One electron on the bare nuclei of C₅H₈O (SMILES C#CCCCO)

The 14 nuclei of C₅H₈O are fixed by this idealized Z-matrix, in bohr and degrees:
C1
C2 C1 2.25
C3 C2 2.8 C1 180
C4 C3 2.9 C2 111
C5 C4 2.9 C3 111 C2 180
O6 C5 2.7 C4 110 C3 180
H7 C1 2 C2 180
H8 C3 2.05 C2 109 C4 120
H9 C3 2.05 C2 109 C4 −120
H10 C4 2.05 C3 110 C2 −55
H11 C4 2.05 C3 111 C2 60
H12 C5 2.05 C4 111 C3 60
H13 C5 2.05 C4 111 C3 −60
H14 O6 1.85 C5 108 C4 −60
One nonrelativistic electron in ℝ³ has H = −½Δ − Σ Zᵢ/rᵢ in atomic units. We enclose the deepest levels of this ion, C₅H₈O⁴⁵⁺.

Bounds are rounded outwards (lower ones down, upper ones up). Percentages come from the printed numbers.

Near a nucleus Z, the other 13 attract by Φ + U₁ + U₂ + …, where the multipole Uₗ has the angular mean square (Mₗrˡ)²/(2l+1), so M₁ is the field. Its 1s level should be near e = −Z²/2 − Φ. Distances are shown rounded, but all sums use them unrounded.
C1: Φ = 6/2.25 + 6/5.05 + 6/6.66 + 6/9.39 + 8/11.2 + 1/2 + 2×1/6.04 + 1/6.69 + 1/6.82 + 2×1/10.0 + 1/11.2 ≈ 7.524, so e ≈ −25.524. The fields, 1.2 from C2, 0.25 from H7, 0.24 from C3, 0.14 from C4 and 9 more, combine to M₁ = 1.53; M₂ = 0.737 and M₃ = 0.185.
C2: Φ = 6/2.25 + 6/2.8 + 6/4.70 + 6/7.26 + 8/9.29 + 1/4.25 + 2×1/3.97 + 1/5.10 + 1/5.20 + 2×1/7.85 + 1/9.42 ≈ 9.263, so e ≈ −27.263. The fields, 1.2 from C1, 0.77 from C3, 0.27 from C4, 0.11 from C5 and 9 more, combine to M₁ = 0.316; M₂ = 0.888 and M₃ = 0.135.
C3: Φ = 6/5.05 + 6/2.8 + 6/2.9 + 6/4.78 + 8/7.15 + 1/7.05 + 2×1/2.05 + 1/4.08 + 1/4.11 + 2×1/5.26 + 1/7.56 ≈ 9.892, so e ≈ −27.892. The fields, 0.77 from C2, 0.71 from C4, 0.26 from C5, 0.24 from H8 and 9 more, combine to M₁ = 0.876; M₂ = 0.287 and M₃ = 0.233.
C4: Φ = 6/6.66 + 6/4.70 + 2×6/2.9 + 8/4.59 + 1/8.53 + 2×1/4.06 + 2×1/2.05 + 2×1/4.11 + 1/4.89 ≈ 10.336, so e ≈ −28.336. The fields, 0.71 from C3, 0.71 from C5, 0.38 from O6, 0.27 from C2 and 9 more, combine to M₁ = 0.656; M₂ = 0.326 and M₃ = 0.215.
C5: Φ = 6/9.39 + 6/7.26 + 6/4.78 + 6/2.9 + 8/2.7 + 1/11.3 + 2×1/5.20 + 1/4.14 + 1/4.03 + 2×1/2.05 + 1/3.71 ≈ 9.960, so e ≈ −27.960. The fields, 1.1 from O6, 0.71 from C4, 0.26 from C3, 0.24 from H12 and 9 more, combine to M₁ = 0.956; M₂ = 0.351 and M₃ = 0.270.
O6: Φ = 6/11.2 + 6/9.29 + 6/7.15 + 6/4.59 + 6/2.7 + 1/13.0 + 2×1/7.68 + 1/5.09 + 1/4.99 + 2×1/3.87 + 1/1.85 ≈ 7.341, so e ≈ −39.341. The fields, 0.82 from C5, 0.29 from H14, 0.28 from C4, 0.12 from C3 and 9 more, combine to M₁ = 1.46; M₂ = 0.349 and M₃ = 0.170.

Cutting space into disjoint balls and their exterior, with Neumann conditions, lowers every level. For a nucleus alone in a ball of radius d, the slopes of hydrogen's regular s and p solutions at Zd give floors, in units of Z²: O (d = 1.1) has its first two levels above −0.501×64 and −0.151×64; C (d = 0.9) has its first two levels above −0.504×36 and −0.183×36; H (d = 0.6) has no level under −2.557. In C4's ball the others attract by at most Σ Z/(distance − 0.9) ≈ 6/5.76 + 6/3.80 + 2×6/2 + 8/3.69 + 1/7.63 + 2×1/3.16 + 2×1/1.15 + 2×1/3.21 + 1/3.99, which rounds up to 14.2. The exterior's potential is harmonic, so it is lowest on some ball's surface. For each ball, here are that attraction, the floors under its first two levels, and the floor under the potential on its surface.
ball | others | first | second | surface
C1 | 10.4 | −28.6 | −17.0 | −17.1
C2 | 13.0 | −31.2 | −19.6 | −19.7
C3 | 13.6 | −31.8 | −20.2 | −20.3
C4 | 14.2 | −32.4 | −20.8 | −20.9
C5 | 14.0 | −32.2 | −20.6 | −20.7
O6 | 10.8 | −42.9 | −20.5 | −18.1
H10 (the worst H) | 13.3 | −15.9 | – | −15.0
So at most 6 levels lie under ρ = −20.9, set by C4's surface, and the ground energy is at least −42.9, against −1058 for the united atom.

With that count, Temple's lower bound lies about σ²/(−20.9 − e) under the energy of a trial function with variance σ². A plain 1s has σ² ≈ M₁²/Z² + 9M₂²/2Z⁴ + 45M₃²/Z⁶. The factor 1 + Σ Uₗ(1/(lZ²) + r/((l+1)Z)), over l ≤ L, cancels those multipoles and gains about 9M₁²/4Z⁴ + 15M₂²/2Z⁶ + 525M₃²/8Z⁸.
C1: σ² ≈ 1.53²/36 + 0.737²/288 + 0.185²/1037 ≈ 0.067, and with every remainder bounded it is at most 0.068, costing 0.068/4.62 = 0.015. Polarizing gains 0.0041 + 8.7×10⁻⁵ + 1.3×10⁻⁶, and leaves σ² ≤ 0.0029, 0.00030, 0.00023 for L = 1, 2, 3.
C2: σ² ≈ 0.316²/36 + 0.888²/288 + 0.135²/1037 ≈ 0.0055, and with every remainder bounded it is at most 0.0057, costing 0.0057/6.36 = 0.00090. Polarizing gains 0.00017 + 0.00013 + 7.1×10⁻⁷, and leaves σ² ≤ 0.0029, 4.6×10⁻⁵, 2.7×10⁻⁵ for L = 1, 2, 3.
C3: σ² ≈ 0.876²/36 + 0.287²/288 + 0.233²/1037 ≈ 0.022, and with every remainder bounded it is at most 0.022, costing 0.022/6.99 = 0.0031. Polarizing gains 0.0013 + 1.3×10⁻⁵ + 2.1×10⁻⁶, and leaves σ² ≤ 0.00039, 9.2×10⁻⁵, 2.5×10⁻⁵ for L = 1, 2, 3.
C4: σ² ≈ 0.656²/36 + 0.326²/288 + 0.215²/1037 ≈ 0.012, and with every remainder bounded it is at most 0.013, costing 0.013/7.44 = 0.0017. Polarizing gains 0.00075 + 1.7×10⁻⁵ + 1.8×10⁻⁶, and leaves σ² ≤ 0.00046, 7.1×10⁻⁵, 1.2×10⁻⁵ for L = 1, 2, 3.
C5: σ² ≈ 0.956²/36 + 0.351²/288 + 0.270²/1037 ≈ 0.026, and with every remainder bounded it is at most 0.027, costing 0.027/7.06 = 0.0038. Polarizing gains 0.0016 + 2.0×10⁻⁵ + 2.8×10⁻⁶, and leaves σ² ≤ 0.00057, 0.00013, 3.6×10⁻⁵ for L = 1, 2, 3.
O6: σ² ≈ 1.46²/64 + 0.349²/910 + 0.170²/5825 ≈ 0.033, and with every remainder bounded it is at most 0.034, costing 0.034/18.4 = 0.0018. Polarizing gains 0.0012 + 3.5×10⁻⁶ + 1.1×10⁻⁷, and leaves σ² ≤ 0.00019, 1.8×10⁻⁵, 1.2×10⁻⁵ for L = 1, 2, 3.

Lehmann's method treats the 6 functions together: if (H−λ)(H−ρ) is negative on the span of m of them, m levels lie between λ and ρ. Terms between sites are bounded by Cauchy–Schwarz. This and Ritz's upper bounds take 1.0 s of interval arithmetic. The table has each level's enclosure without polarization, its widths before rounding as L grows, and the best enclosure.
level | near | L=0 | widths at L=1, 2, 3 | best | width/Φ
1 | O6 | [−39.3431, −39.3412] | 1×10⁻⁵, 9×10⁻⁷, 5×10⁻⁷ | [−39.3423801, −39.3423794] | 1×10⁻⁵%
2 | C4 | [−28.3376, −28.3359] | 6×10⁻⁵, 1×10⁻⁵, 2×10⁻⁶ | [−28.336676, −28.336673] | 3×10⁻⁵%
3 | C5 | [−27.9634, −27.9596] | 8×10⁻⁵, 2×10⁻⁵, 5×10⁻⁶ | [−27.961302, −27.961295] | 7×10⁻⁵%
4 | C3 | [−27.8952, −27.8920] | 6×10⁻⁵, 1×10⁻⁵, 4×10⁻⁶ | [−27.893353, −27.893348] | 5×10⁻⁵%
5 | C2 | [−27.26353, −27.26263] | 0.0005, 1×10⁻⁵, 7×10⁻⁶ | [−27.262938, −27.262930] | 9×10⁻⁵%
6 | C1 | [−25.539, −25.523] | 0.0006, 7×10⁻⁵, 5×10⁻⁵ | [−25.52812, −25.52806] | 0.0008%

The C levels spread over at least 2.80, from C4 up to C1. To more digits C1's e is in [−25.5238444, −25.5238443], so level 6 lies between 0.00421 and 0.00428 below it. The balls' −42.9 was 9.0% too low.